40 electrons with spin and two valleys in a two-dimensional parabolic dot

N = 40 electrons with spin and two valleys have H = Σ½(pᵢ² + rᵢ²) + ΣV(rᵢⱼ) on ℝ², in oscillator units, with V = 0.5/r for each of 780 pair distances r. E is the ground-state energy.

Bounds are rounded outwards (lower ones down, upper ones up). Gaps come from the printed numbers.

Filling shells gives 4 × 1 + 8 × 2 + 12 × 3 + 16 × 4 = 120 for V = 0, of which 119 is internal. Keeping fractions x of the internal kinetic energy and y of the trap leaves 119√(xy).

Tangent: convexity in r² gives 1/r ≥ 3/(2 × 3.15) − r²/(2 × 3.15³). Over 780 pairs that uses 40 × 0.5/3.15³ = 0.63988 of the trap, so E ≥ 1 + 119√0.36012 + 585/3.15, at least 258.12.

Pairs: give them 0.15 of the kinetic energy and 0.7 of the trap, as 0.3p²/40 + 0.7r²/80 + 0.5/r each. Its levels are certified to be at least 0.2593 if even and 0.2601 if odd, and the Young diagram [4¹⁰] allows the most even pairs, (780 − 120)/2 = 330. So E ≥ 1 + 119√(0.85 × 0.3) + 330 × 0.2593 + 450 × 0.2601 ≥ 263.70. Giving them everything, as Hall and Post do, yields 253.18.

Onsager: centre a countercharge 40 on the centre of mass, ρ = 0, with surface density ∝ √(4.1² − ρ²). In the plane its potential is at least 30π(1 − ρ²/33.62)/4.1, and its self-energy is 480π/4.1. Spreading each electron on a sphere of radius 4.1/√120 costs at most √120/4.1. As field energy is positive, ΣV + 0.68374 × ½Σρᵢ² ≥ 0.5 × (551.694 − 106.873) up to rounding, so E ≥ 1 + 119√0.31626 + 222.411, at least 290.33.

From above, take the closed-shell determinant at internal frequency Ω. By relative quanta q, with 1/r in units of √(πΩ/2):
q | pairs | ⟨1/r⟩ | product
0 | 975/8 | 1 | 121.875
1 | 925/4 | 1/2 | 115.625
2 | 1035/8 | 1/2 | 64.688
3 | 325/2 | 3/8 | 60.938
4 | 525/8 | 3/8 | 24.609
5 | 225/4 | 5/16 | 17.578
6 | 105/8 | 5/16 | 4.102
The sum is 409.415, so the energy is 1 + 59.5(Ω + 1/Ω) + 256.563√Ω, and Ω = 0.5 gives E ≤ 331.17.

Relative to the shift 331.17 − 120, the gaps are 35% for the tangent, 32% for pairs and 19% for Onsager, so 290.33 ≤ E ≤ 331.17.

For other N:
N | free | tangent point | tangent bound | radius | Onsager | Ω | upper
20 | 44 | 2.6 | 84.03 | 3.4 | 88.59 | 0.55 | 105.83
39 | 116 | 3.15 | 247.95 | 4.05 | 278.24 | 0.5 | 317.82
41 | 125 | 3.2 | 269.05 | 4.1 | 303.18 | 0.5 | 345.31
80 | 340 | 3.9 | 802.15 | 5 | 949.98 | 0.45 | 1045.00